Blume–Capel model on the square bilayer, with J₁, J₁′, J₂′, h and D

The infinite square bilayer consists of the integer points (x, y, z) with z = 0 or 1, with metric R² = x² + y² + z². Each site has a spin S = 0 or ±1, and H = Σ J SᵢSⱼ + Σ D Sᵢ² − Σ h Sᵢ, counting each pair once, with couplings labelled by symmetry class.

class | R² | example | pairs per site
1 | 1 | (0,0,0) to (1,0,0), Δz = 0 | 2
1′ | 1 | (0,0,0) to (0,0,1), Δz = ±1 | 1/2
2′ | 2 | (0,0,0) to (1,1,0), Δz = 0 | 2

Bound the ground-state energy per site, E₀, for (J₁, J₁′, J₂′, h, D) = (3, 1, 1, 11, 1), (5, −1, 2, 10, 7), (5, −3, 2, 8, 7) and (3, −3, 2, 6, 5).

With spatial averages M = ⟨S⟩, Q = ⟨S²⟩ and C = ⟨SᵢSⱼ⟩, the energy per site is E = 2J₁C₁ + (1/2)J₁′C₁′ + 2J₂′C₂′ − hM + DQ. An inequality that holds in every state of a small cluster can be averaged over all the cluster's symmetry images. That makes it a linear constraint on these moments in any configuration, periodic or not. Below, a, b, c, … are the values on a cluster's sites, in order, and brackets give the classes of their pairs. Each step adds a constraint that the last optimum violates, and minimizes E again. The steps were picked from a wider search, with the final certificate known.

For (3, 1, 1, 11, 1), E = −11M + Q + 6C₁ + (1/2)C₁′ + 2C₂′. Term by term, E ≥ −39/2 at the moments (M, Q, C₁, C₁′, C₂′) = (1, 0, −1, −1, −1).
On the site a (0,0,0), the integer N = a has ⟨N⟩ = M and ⟨N²⟩ = Q, so N(N−1) ≥ 0 gives L₁ = −M + Q ≥ 0. It was −1 at the last optimum; now linear programming gives E ≥ −37/2 at (1, 1, −1, −1, −1).
On (0,0,0), (1,0,0) [in class 1], (a+b)(a+b−1) ≥ 0 gives L₂ = −M + Q + C₁ ≥ 0. It was −1; now E ≥ −25/2 at (1, 1, 0, −1, −1).
On (0,0,0), (1,1,0) [in class 2′], (a+b−1)(a+b−2) ≥ 0 gives L₃ = 1 − 3M + Q + C₂′ ≥ 0. It was −2; now E ≥ −55/6 at (1/3, 1, −2/3, −1, −1).
On the sites of L₃, (a+b)(a+b−1) ≥ 0 gives L₄ = −M + Q + C₂′ ≥ 0. It was −1/3; now E ≥ −9 at (1/2, 1, −1/2, −1, −1/2).
On (0,0,0), (0,0,1) [in class 1′], (a+b)(a+b−1) ≥ 0 gives L₅ = −M + Q + C₁′ ≥ 0. It was −1/2; now E ≥ −35/4 at (1/2, 1, −1/2, −1/2, −1/2).
On the sites of L₂, −a − b + ab ≥ −1 in all 3² states, so L₆ = 1 − 2M + C₁ ≥ 0. It was −1/2; now E ≥ −15/2 at (0, 1, −1, −1, −1).
On the square a (0,0,0), b (1,0,0), c (0,1,0), d (1,1,0) [ab, ac, bd, cd in class 1; ad, bc in 2′], N = a+b+c+d has ⟨N⟩ = 4M and ⟨N²⟩ = 4Q + 8C₁ + 4C₂′, so (N−1)(N−2) ≥ 0 gives L₇ = 1 − 6M + 2Q + 4C₁ + 2C₂′ ≥ 0. It was −3; now E ≥ −77/16 at (5/8, 1, 1/4, −3/8, −1/8).
On the sites of L₅, −a − b + ab ≥ −1 in all 3² states, so L₈ = 1 − 2M + C₁′ ≥ 0. It was −5/8; now E ≥ −9/2 at (5/8, 1, 1/4, 1/4, −1/8).
The certificate is E + 9/2 = 2L₆ + L₇ + (1/2)L₈ + (1 − Q), in which no term is negative. From above, a search of periodic cells suggests S = −1 at (0,0,0), (1,0,1); otherwise S = +1, with periods (2,0,0), (0,2,0) (8-site cell). Per cell SᵢSⱼ sums to 0 over 16, 0 over 4 and 0 over 16 pairs, and the moments are (1/2, 1, 0, 0, 0), so E₀ = −9/2.
Relative to the ordering energy (a uniformly random configuration’s energy minus this one’s), 2/3 + 9/2 = 31/6, the gap went 290%, 271%, 155%, 90%, 87%, 82%, 58%, 6.0%, 0, and dropping one constraint reopens it to 29% (L₆), 58% (L₇) or 6.0% (L₈). The simpler choice of S = +1 where x + y + z ≡ 0 mod 2; otherwise S = 0 (4-site cell) has moments (1/2, 1/2, 0, 0, 1/2), so the certificate's nonzero term is 1 − Q = 1/2, and it lies 1/2 above the lower bound.

For (5, −1, 2, 10, 7), E = −10M + 7Q + 10C₁ − (1/2)C₁′ + 4C₂′. With L₁ to L₈, E ≥ −21/4 at (−3/4, 1/4, −1, 1, −1).
On the sites of L₇, N = a+b+c+d has ⟨N⟩ = 4M and ⟨N²⟩ = 4Q + 8C₁ + 4C₂′, so N(N−1) ≥ 0 gives L₉ = −M + Q + 2C₁ + C₂′ ≥ 0. It was −2; now E ≥ −5/4 at (1/4, 1/4, 0, 1, 0).
On the sites of L₅, (a−b)(a−b−1) ≥ 0 gives L₁₀ = Q − C₁′ ≥ 0. It was −3/4; now E ≥ −7/8 at (1/4, 1/4, 0, 1/4, 0).
The certificate is E + 7/8 = (1/2)L₁ + 2L₂ + (7/8)L₇ + (9/4)L₉ + (1/2)L₁₀. Take S = +1 at (0,0,0), (0,0,1); otherwise S = 0, with periods (2,0,0), (0,2,0) (8-site cell). Per cell SᵢSⱼ sums to 0 over 16, 1 over 4 and 0 over 16 pairs, which matches the optimum, so E₀ = −7/8.
Relative to the ordering energy, 14/3 + 7/8 = 133/24, the gap went 79%, 6.8%, 0, and dropping one constraint reopens it to 18% (L₂), 16% (L₇), 72% (L₉) or 6.8% (L₁₀). Dropping just L₁ costs nothing. For general couplings the multipliers are (J₁′ + 4J₂′ + 2D − 4J₁)/2 on L₁, 2J₁ − 4J₂′ on L₂, (2h − J₁′ − 2D)/8 on L₇, (J₁′ + 8J₂′ − 2h + 2D)/4 on L₉ and −J₁′/2 on L₁₀. Varying h alone, the proof holds for 13/2 ≤ h ≤ 29/2. Above 29/2 the structure is beaten by S = +1 where x + y ≡ 0 mod 2; otherwise S = 0 (4-site cell), with moments (1/2, 1/2, 0, 1/2, 1/2).

For (5, −3, 2, 8, 7), E = −8M + 7Q + 10C₁ − (3/2)C₁′ + 4C₂′. With L₁ to L₁₀, E ≥ −7/8 at (1/4, 3/4, −1/2, 3/4, 1/2).
The certificate is E + 7/8 = (3/2)L₂ + (1/2)L₆ + (3/8)L₇ + (13/4)L₉ + (3/2)L₁₀. Take S = −1 at (0,0,0), (0,0,1); S = 0 at (1,1,0), (1,1,1); otherwise S = +1, with periods (2,0,0), (0,2,0) (8-site cell). Per cell SᵢSⱼ sums to −8 over 16, 3 over 4 and 8 over 16 pairs, which matches the optimum, so E₀ = −7/8.
Relative to the ordering energy, 14/3 + 7/8 = 133/24, dropping one constraint reopens the gap to 14% (L₂), 2.3% (L₆), 6.8% (L₇), 104% (L₉) or 16% (L₁₀). As Q = 3/4 + L₂ − L₆ + (1/4)L₇ − (1/2)L₉, any configuration within ε of E₀ has 3/4 − 2ε ≤ Q ≤ 3/4 + (2/3)ε.

For (3, −3, 2, 6, 5), E = −6M + 5Q + 6C₁ − (3/2)C₁′ + 4C₂′. With L₁ to L₁₀, E ≥ −1 at (1/4, 1, 0, 1, −3/4).
On the sites of L₃, −a − b + ab ≥ −1 in all 3² states, so L₁₁ = 1 − 2M + C₂′ ≥ 0. It was −1/4; now E ≥ −7/8 at (1/4, 3/4, 0, 3/4, −1/2).
The certificate is E + 7/8 = (1/2)L₄ + (3/8)L₇ + (9/4)L₉ + (3/2)L₁₀ + (1/2)L₁₁. Take S = −1 at (0,0,0), (0,0,1); S = 0 at (0,1,0), (0,1,1); otherwise S = +1, with periods (2,0,0), (0,2,0) (8-site cell). Per cell SᵢSⱼ sums to 0 over 16, 3 over 4 and −8 over 16 pairs, which matches the optimum, so E₀ = −7/8.
Relative to the ordering energy, 10/3 + 7/8 = 101/24, the gap went 3.0%, 0, and dropping one constraint reopens it to 5.9% (L₄), 8.9% (L₇), 89% (L₉), 21% (L₁₀) or 3.0% (L₁₁). For general couplings the multipliers are (J₁′ + 2D − 2J₁)/2 on L₄, (J₁′ − 8J₂′ + 2h + 2D)/8 on L₇, (4J₁ − J₁′ + 8J₂′ − 2h − 2D)/4 on L₉, −J₁′/2 on L₁₀ and (4J₂′ − J₁′ − 2D)/2 on L₁₁. Varying D alone, the proof holds for 9/2 ≤ D ≤ 11/2. Above 11/2 the structure is beaten by S = +1 at (0,0,0), (0,0,1); otherwise S = 0, with periods (2,0,0), (0,2,0) (8-site cell), with moments (1/4, 1/4, 0, 1/4, 0).

The searches whose results were kept took 0.3 s.